Levels of a sum of two powers, bounded by its classical partition function

In the continuum in three dimensions, H = −∇² + V(r) (ħ = 1, mass ½), with V(r) = r + 4√r. Bound the lowest level E for ℓ = 0, 1, 2, 6, 7, 8 and 10, from integrals of the Boltzmann factor e^(−tV). Errors, in brackets, are relative to the kinetic energy.

Bounds are rounded outwards (lower ones down, upper ones up). Errors come from the printed numbers, unless stated otherwise.

Dividing out r^ℓ makes each of these levels a ground state in D = 3 + 2ℓ dimensions. There the classical partition function is Z = cJ/t^(D/2), with J = ∫r^(D−1) e^(−tV) dr and c = 2^(1−D)/Γ(D/2). Golden–Thompson gives e^(−tE) ≤ Z for every t (Symanzik's bound). One can instead bound the kinetic energy by the density's entropy (log-Sobolev), and then use Gibbs' variational principle. That raises the bound to E ≥ (D ln(e/2) − ln Z)/t, which is exact for an oscillator. For comparison, Hardy's inequality gives E ≥ min[V + 0.25(D − 2)²/r²]. From above, ψ = e^(−tV/2) has the energy ⟨V⟩ + 0.25t²⟨V′²⟩, where V′ = 2/√r + 1. Integrals are enclosed in interval arithmetic, and errors are measured from the middle of a validated node count's interval.

For ℓ = 0, D = 3, c = 1/(2√π) and 6.748 < E < 6.749, with a kinetic energy near 1.57.
- Hardy's inequality gives the minimum of V + 0.25/r², at r ≈ 0.51, so E ≥ 4.32 (155%).
- Symanzik, at t = 1.1: J ≈ 0.007585 and ln Z ≈ −6.290, so E ≥ 5.71 (66%).
- Log-Sobolev, at t = 0.97: J ≈ 0.01415, so tE is at least about 0.921 + 5.478, and E ≥ 6.59 (10%). Numerically, Gibbs' step causes 85% of the unrounded error.
- The trial state, at t = 0.82: ⟨V⟩ ≈ 5.903 and ⟨V′²⟩ ≈ 10.096, so E ≤ 7.61 (55%).

The log-Sobolev bound in the other sectors:
ℓ | c | t | J | ln Z | lower
1 | 1/(12√π) | 1.2 | 0.0048320 | −8.8456 | 8.64 (6.5%)
2 | 1/(120√π) | 1.4 | 0.003230 | −12.273 | 10.30 (4.3%)
6 | 1/(17297280√π) | 2 | 0.031870 | −25.8831 | 15.242 (2.0%)
7 | 1/(518918400√π) | 2.1 | 0.13781 | −28.9280 | 16.259 (1.7%)
8 | 1/(17643225600√π) | 2.2 | 0.67145 | −32.0546 | 17.220 (1.5%)
10 | 1/(28158588057600√π) | 2.4 | 20.928 | −38.5680 | 19.010 (1.2%)

The other two lower bounds, the trial state's upper bound, and the true level with its uncertified kinetic energy:
ℓ | Hardy | Symanzik | trial state | E between | ⟨T⟩
1 | 7.14 (79%) | 7.48 (62%) | 9.37 (29%) | 8.774 and 8.775 | 2.08
2 | 9.07 (53%) | 8.88 (61%) | 10.88 (19%) | 10.407 and 10.408 | 2.51
6 | 14.42 (23%) | 13.09 (58%) | 15.61 (7.7%) | 15.3172 and 15.3173 | 3.82
7 | 15.49 (20%) | 13.95 (58%) | 16.61 (6.9%) | 16.3280 and 16.3281 | 4.09
8 | 16.49 (18%) | 14.76 (58%) | 17.55 (6.1%) | 17.2851 and 17.2852 | 4.35
10 | 18.34 (15%) | 16.28 (58%) | 19.31 (5.0%) | 19.0698 and 19.0699 | 4.85

Hardy beats Symanzik for ℓ = 2, 6, 7, 8 and 10, but never beats log-Sobolev here.